A moment hierarchy for spins 1/2 on a polyhedron of 16 triangles and 8 quadrilaterals

All 18 sites have spin s = 1/2. H = Σ J Sᵢ·Sⱼ over 40 bonds:
J = 1 on the path 1–2–…–18, 1–11, 1–12, 2–11, 2–12, 2–13, 3–6, 3–8, 4–6, 4–13, 4–17, 5–17, 6–17, 7–10, 7–16, 8–10, 8–11, 9–11, 10–15, 12–15, 14–16, 14–17, 14–18, 16–18
It has 262,144 states and 8 site symmetries. Enclose its ground-state energy E₀.

Bounds are rounded outwards (lower ones down, upper ones up). Gaps and percentages come from the printed bounds.

Luttinger–Tisza. As a matrix, J + diag(μ) ⪰ 0 for μ = 1 on {1,5,9,18}, 3 on {2,4,6,8,10,12,14,16}, 4 on {3,7,13,15} and 2 on {11,17}. Then H + ½Σ μSᵢ² is a sum of squares, and E₀ ≥ −½Σ μ s(s+1) = −½(4×1×0.75 + 8×3×0.75 + 4×4×0.75 + 2×2×0.75) ≥ −18.0000. With s² instead, unentangled states have ⟨H⟩ ≥ −6.0000.

Or split H into solvable pieces and their symmetry images, and add up the minima. S(A) sums the spins on the sites A:
  S₃·S(2,4,6,8) ≥ −(1/2)×(2 + 1) = −1.5; likewise S₇·S(6,8,10,16), S₁₃·S(2,4,12,14) and S₁₅·S(10,12,14,16)
  0.5 S(1,2,11,12)² ≥ 0; likewise S(4,5,6,17)², S(8,9,10,11)² and S(14,16,17,18)²
Subtract the squares' s(s+1) terms, 8×0.75 = 6. So E₀ ≥ −4×1.5 − 6 = −12. Luttinger–Tisza's optimum would make S₃·S(2,4,6,8) ≈ −3.0, below its minimum.

Singlets on 1–12, 2–13, 3–8, 4–17, 5–6, 7–16, 9–11, 10–15, 14–18 give E₀ ≤ −9×0.75 = −6.75.

Matrix-product states of spin 1 keeping 10, 30, 100 and 181 multiplets (3 s) certify E₀ ≤ −9.3579, −9.4557, −9.4603 and −9.4603. From below, minimize ⟨H⟩ over moments that obey ⟨O†O⟩ ≥ 0 for O in a growing span of operators, and two commutator conditions that any ground state meets. Quadratics are Sᵢ·Sⱼ, Sᵢ×Sⱼ and the symmetric traceless tensors SᵢᵃSⱼᵇ. Gaps are relative to the best trial energy, −9.4603:
  the identity and the 18 spins, which is Luttinger–Tisza with the best μ (28 moments, <0.1 s): E₀ ≥ −18.0000, gap 90%
  + quadratics on the 40 bonds (284 moments, 0.1 s): E₀ ≥ −10.1014, gap 6.8%
  + quadratics on 102 pairs within distance 2 (1106 moments, 1 s): E₀ ≥ −9.8861, gap 4.5%
  + quadratics on all 153 pairs (1260 moments, 3 s): E₀ ≥ −9.7762, gap 3.3%
  + ⟨[H, Sᵢ·Sⱼ×Sₖ]⟩ = 0 (1260 moments, 3 s): E₀ ≥ −9.7507, gap 3.1%
  + ⟨[O†, [H, O]]⟩ ≥ 0 (1260 moments, 14 s): E₀ ≥ −9.6782, gap 2.3%
So −0.53768 ≤ E₀/18 ≤ −0.52557. Entanglement gains at least −6 + 9.4603 = 3.4603, and the enclosure's width, 0.2179, is 6.3% of that.

The quadratics gain 8.2238 in reaching −9.7762. That bound falls to −9.9377 (2% of the gain lost) without Sᵢ·Sⱼ, falls to −9.8785 (1% of the gain lost) without Sᵢ×Sⱼ and falls to −9.7886 (under 1% of the gain lost) without the tensors.

Uncertified mean ⟨Sᵢ·Sⱼ⟩ in the last relaxation (trial state in brackets), for 60 of the 153 pairs:
  distance 1: −0.353 (−0.396) on 8 pairs like 1–2, 0.043 (0.198) on 4 pairs like 1–11, −0.355 (−0.337) on 8 pairs like 2–3, −0.292 (−0.336) on 8 pairs like 2–11, 0.177 (0.216) on 4 pairs like 2–12, −0.319 (−0.321) on 8 pairs like 2–13
  distance 2: 0.143 (0.183) on 8 pairs like 1–3
  distance 3: −0.154 (−0.174) on 8 pairs like 1–4
  distance 4: 0.095 (0.164) on 4 pairs like 1–5
The pieces' gap of 27% arises as the trial state's unrounded correlations give S₃·S(2,4,6,8) ≈ −1.31 against −1.5 and 0.5 S(1,2,11,12)² ≈ 0.45 against 0.

With ⟨H⟩ at most the trial energy, quadratics and commutators certify that in any ground state ⟨Sᵢ·Sⱼ⟩, averaged over the 4 pairs like 2–12, is in [−0.047, 0.236], which leaves its sign open. Likewise S(S+1) ≤ 3.3, so the total spin is at most 1.